Bose–Bose mixture on the checkerboard lattice at filling 1/2 + 1/2

Each site of the infinite checkerboard lattice (a square lattice with both diagonals in every second square) holds any number of bosons a and b, with n = n_a + n_b. A site has 4 square bonds and 2 diagonal bonds.
H = −Σ_square K_ij − Σ_diagonal K_ij + Σ u_i, with K_ij = a_i†a_j + b_i†b_j + h.c. and u = 15n_a(n_a − 1) + 15n_b(n_b − 1) + 60n_a n_b.
Bound e, the lowest energy per site at mean density ⟨n_a⟩ = 1/2 and ⟨n_b⟩ = 1/2.

Bounds and percentage ranges are rounded outwards (lower ends down, upper ends up). Gaps and other percentages come from the printed numbers.

Anderson's bound writes H as a sum of overlapping cluster Hamiltonians h, each at least its lowest level. A chemical potential handles the density: replacing u by v = u − 2n shifts e by −2. Each h conserves N = Σ n, so small N can be diagonalized (levels at or near the minimum are rounded down, to certified floors). For the tail of large N, h is bounded by a sum of one-site floors, since ±K_ij ≤ n_i + n_j, and minimizing over the composition gives u ≥ 15n² − 15n.
A square bond has h = −K₁₂ + (1/6)(v₁ + v₂). On |a, b⟩, |ab, 0⟩ (symmetrized) it is [−2/3, −2; −2, 28/3]. For N = 0…2 the lowest levels, with their (N_a, N_b), are 0, −1.333 (1, 0), −1.3683 (2, 0). For whole n the floor is 2.5n² − (23/6)n ≥ 3n − 13/3 on each end, so h ≥ 3N − 26/3, which is at least 0.3333 from N = 3 on.
A diagonal bond has the same h as a square bond.
So e ≥ 2 + 2 × (−1.3683) − 1.3683 ≥ −2.105.

Trial states bound e from above. The best Gutzwiller product of one-site states that was found without phase separation has n = 1. On-site energy 0 and hopping 0 give e ≤ 0.000. Products of clusters of 2 sites, holding 1/4 of the square bonds, give −0.066. Those of 3 sites, holding 1/3 of the square bonds and 1/3 of the diagonal bonds, give −0.146. A pair gas starts from n = 1 everywhere, each boson in the same superposition, with energy 0. Exciting a bond to the normalized first-order correction to its two sites costs Δ = 36, with matrix element τ = 0.6√10 on square and diagonal bonds. Let ψ be the square root of a distribution that excites disjoint bonds with weight y² each, y = 0.051. As ψ ≥ 0 and no off-diagonal element of H is positive, other hops can be dropped, and a bond that is excited with probability w adds at most w(Δ − 2τ/y). The monomer–dimer recursion gives w ≥ 0.002529. With 2 and 1 bonds per site that adds at most −0.291, so e ≤ −0.291. Separating the species, each at density 1, in a Mott state dressed with particle–hole pairs, gives 1/2 × (−0.382) + 1/2 × (−0.382), or e ≤ −0.382.

In the table, a cluster's bonds first have equal weights within a class, each with its share of its ends. Then each u, n_a, n_b and bond gets its own weight. The chemical potential is optimized for every entry. Sectors up to the listed N (lower for a row's smaller clusters) are certified one by one, on symmetric states, which hold the lowest level by Perron–Frobenius. A 4-clique is four mutually bonded sites. Gaps from the reweighted bounds to −0.382 are relative to T = 0.735, the size of the retained hopping energy in the phase-separated state.
clusters | sites | N ≤ | states in the largest sector | e ≥ (equal) | e ≥ (reweighted) | gap | seconds
bonds | 2, 2 | 18 | 50 | −2.105 | −2.105 | 234% | 2
pairs of adjacent bonds of one class | 3, 3 | 6 | 52 | −1.566 | −1.453 | 146% | 0.3
triangles | 3 | 6 | 52 | −1.453 | −1.453 | 146% | 0.1
4-rings + diagonal bonds | 4, 2 | 8 | 177 | −1.556 | −1.552 | 159% | 0.4
4-cliques | 4 | 8 | 177 | −1.148 | −1.148 | 104% | 0.2

At the optimum the 4-site cluster has N = 4. Thus −1.148 ≤ e ≤ −0.382, and the Gutzwiller bound is too high by 51% to 157% of T.

With the hopping scaled by s, using reweighted 4-cliques:
s | e ≥ | Gutzwiller e ≤
1/4 | −0.056 | 0.000
1/2 | −0.245 | 0.000
3/4 | −0.602 | 0.000
5/4 | −1.880 | −0.110
3/2 | −2.773 | −0.540
2 | −4.904 | −1.961
As e is concave in s, the true hopping energy at s = 1 is at least (−4.904 + 0.382)/1 = −4.522 and at most (−0.382 + 0.056)/0.75 < −0.434.